Weighted clusters for the spin-1 bilinear-biquadratic model on the square-hexagon-dodecagon lattice, J = (1, 1, 1), b = 0.8

Spins 1 sit on the infinite square-hexagon-dodecagon lattice (4.6.12). Its 2D cell has twelve sites (A1 to A12), and A10(−1,1) is A10 shifted by (−1,1) cells. Each cell's 18 bonds form three symmetry classes:
class 1, J₁ = 1: A1–A4, A2–A3, A5–A6, A7–A9, A8–A11, A10–A12 (making dimers)
class 2, J₂ = 1: A1–A2, A3–A4, A5–A11, A6–A8, A7–A10, A9–A12 (making dimers)
class 3, J₃ = 1: A1–A5, A2–A10(−1,1), A3–A8(0,1), A4–A9, A6–A7, A11–A12(−1,0) (making dimers)
H = Σ J [Sᵢ·Sⱼ + b (Sᵢ·Sⱼ)²] counts each bond once, with b = 0.8 and ħ = 1. Bound the ground-state energy per site, e.

Bounds are rounded outwards (lower ones down, upper ones up). Unless stated otherwise, gaps and percentages come from the printed numbers.

Let c₁, c₂, c₃ be the means of ⟨S·S⟩ over each class and q₁, q₂, q₃ those of ⟨(S·S)²⟩ over each class. Then e = 0.5 c₁ + 0.5 c₂ + 0.5 c₃ + 0.4 q₁ + 0.4 q₂ + 0.4 q₃. One bond has S·S = −2, −1, 1 at total spin 0, 1, 2, with levels 1.2, −0.2, 1.8. Term by term, e ≥ −(3/2) × 0.2 = −0.3000.

Any state bounds e from above. These repeat a unit along the given cell vectors, perhaps with commuting or disjoint gates on top, so that interval arithmetic can evaluate them on the infinite lattice.
optimized unit | repeated by | e ≤
twelve unentangled spins | (1,0) (0,1) | 0.9 + 10⁻⁶
two 10-site and one 4-site cluster | (1,0) (1,−2) | 0.5687
two 10-site and one 4-site cluster joined by seven 3-site gates | (1,0) (1,−2) | 0.4730

For Anderson's cluster bound, spread one cell's total couplings, 6 for c₁, 6 for c₂, 6 for c₃, 4.8 for q₁, 4.8 for q₂ and 4.8 for q₃, over the matching terms in a cluster, to make an operator W. Averaged over its symmetry copies, ⟨W⟩ = 12e in the ground state, so e ≥ λ/12 for its lowest eigenvalue λ. The weights can be tuned, and other terms added with weights that cancel over equivalent places, since neither changes that average. These are five of 36 clusters tried with tuned weights, each the best trade-off of bound and simplicity in its size range, except IV, picked as a weaker contrast:
I, A1 with its three neighbours and one further site: A1, A4, A5, A2, A3
II, A1 with its three neighbours and two further sites: A1, A4, A5, A2, A3, A11
III, a square with its four neighbours: A1, A2, A3, A4, A5, A9, A8(0,1), A10(−1,1)
IV, a class-2 bond with its four neighbours and two further sites: A1, A2, A3, A4, A5, A10(−1,1), A11, A7(−1,1)
V, a class-1 bond with its four neighbours and four further sites: A1, A4, A2, A3, A5, A9, A6, A7, A8(0,1), A10(−1,1)

The table has certified lower bounds on e, with the number of free weights in brackets. The gap is from a row's best bound to the best trial state's energy, relative to 1.1270, that state's depth below the infinite-temperature energy 1.6.
cluster | sites | bonds by class | equal weights | tuned weights | added pair terms | added four-site terms | gap | seconds
I | 5 | 2+2+1 | 0.1695 | 0.1701 (4) | 0.2041 (6) | none free | 24% | <0.1
II | 6 | 2+3+1 | 0.1546 | 0.2186 (6) | 0.2258 (10) | none free | 22% | 0.2
III | 8 | 2+2+4 | 0.3389 | none free | none free | none free | 12% | 0.1
IV | 8 | 2+4+2 | 0.1677 | 0.2321 (4) | 0.2324 (6) | none free | 21% | 0.8
V | 10 | 4+2+5 | 0.2311 | 0.3430 (8) | 0.3517 (22) | not run | 11% | 34
On V, tuned weights close 46% of the gap from 0.2311 and added pair terms 3.6%.

Number the sites of V from 1 to 10. Each row's terms share its weight evenly.
for | terms | equal weight | mean in a ground state of that W | tuned weight
c₁ | 1–2 | 1.5 | −0.344 | 2.9
c₁ | 3–4 | 1.5 | −0.295 | 2.8
c₁ | 5–7, 6–8 | 3 | −0.900 | 0.3
c₂ | 1–3, 2–4 | 6 | −0.919 | 6
c₃ | 1–5, 2–6 | 2.4 | −0.574 | 3.2
c₃ | 3–10, 4–9 | 2.4 | −0.936 | 2.8
c₃ | 7–8 | 1.2 | −0.816 | 0
q₁ | 1–2 | 1.2 | 1.313 | 2.3
q₁ | 3–4 | 1.2 | 1.317 | 2.2
q₁ | 5–7, 6–8 | 2.4 | 1.107 | 0.3
q₂ | 1–3, 2–4 | 4.8 | 1.079 | 4.8
q₃ | 1–5, 2–6 | 1.92 | 1.252 | 2.5
q₃ | 3–10, 4–9 | 1.92 | 1.066 | 2.3
q₃ | 7–8 | 0.96 | 1.156 | 0
Equal weights let c₁ be −0.900 on 5–7 but −0.295 on the equivalent 3–4. Tuning gives these two terms the weights 0.15 and 2.8, and both means become −0.629 in a mixture of the tuned W's lowest states. For total Sᶻ = 0, 1, 2, 3, 4, W's lowest levels are 4.1152, 4.1152, 4.1155, 4.2091, 4.4009, and no other sector goes below the least of them. With these rounded weights, interval Cholesky factorization proves W ≥ 4.1152, so e ≥ 0.3429. The table's 0.3430 comes from a separate certificate, with the weights tuned to seven decimals.

That optimum still tells apart operators that the lattice makes equivalent. Added terms equalize the sets (a), (b) and (c) in turn, each the best of up to four tried, using eight of the 14 further free weights.
set | added terms | mean just before its turn | weight
(a) | S·S on 1–6, 2–5 | −0.205 | −0.039
(a) | S·S on 1–7, 2–8 | 0.026 | 0.401
(a) | S·S on 3–9, 4–10 | −0.214 | −0.239
(a) | S·S on 5–8, 6–7 | −0.332 | −0.123
(b) | (S·S)² on 1–6, 2–5 | 1.263 | −0.102
(b) | (S·S)² on 1–7, 2–8 | 1.371 | 0.631
(b) | (S·S)² on 3–9, 4–10 | 1.241 | −0.47
(b) | (S·S)² on 5–8, 6–7 | 1.237 | −0.059
(c) | S·S on 1–8, 2–7 | 0.215 | −0.119
(c) | S·S on 5–6 | 0.293 | 0.029
(c) | S·S on 9–10 | 0.334 | 0.09
The 14 earlier weights are now 3.06, 2.863, 0.077, 6, 3.043, 2.954, 0.003, 2.463, 2.253, 0.084, 4.8, 2.452, 2.343, 0.005. With this rounding, W ≥ 4.2188, so e ≥ 0.3515, a gain of 0.0086. With unrounded weights, the three steps bring 58.1%, 32.5% and 9.4% of the gain. The table's 0.3517 comes from a separate certificate, with all 22 free weights tuned to seven decimals.

The best lower bound is the table's entry for V with added pair terms, whose certificate isn't printed. So 0.3517 ≤ e ≤ 0.4730, which is 0.4270 to 0.5483 below the unentangled state's 0.9. Diagonalizing 12 sites with periods (1,0) (0,1) gives an uncertified 0.3806.
uncertified mean | optimum of cluster V | best trial state | difference × coefficient in e
c₁ | −0.6048 | −0.6559 | −0.0256
c₂ | −0.7114 | −0.5987 | 0.0564
c₃ | −0.8564 | −0.8597 | −0.0017
q₁ | 1.2474 | 1.2874 | 0.0160
q₂ | 1.2047 | 1.3050 | 0.0401
q₃ | 1.1430 | 1.2328 | 0.0359
The last column adds up to 0.1211, which differs from cluster V's gap of 0.1213 owing to rounding.

Reusing cluster III, without added terms, at other values of b gives these bounds, beside some of its uncertified means:
b | e ≥ | q₁ | q₂ | q₃
0.2 | −1.2549 | 2.26 | 2.26 | 2.27
0.4 | −0.5953 | 2.11 | 2.11 | 2.12
0.6 | −0.0464 | 1.45 | 1.45 | 1.39
1 | 0.6840 | 1.13 | 1.13 | 1.05
1.2 | 1.0084 | 1.09 | 1.09 | 1.02
1.6 | 1.6400 | 1.06 | 1.06 | 1.01
Used as a trial state at another b, the original ground state has energy e + (0.5 q₁ + 0.5 q₂ + 0.5 q₃)(b − 0.8), which can't be below that row's bound. Since e ≤ 0.4730, b = 0.6 gives 0.5 q₁ + 0.5 q₂ + 0.5 q₃ ≤ (−0.0464 − 0.4730)/(−0.2) ≤ 2.597.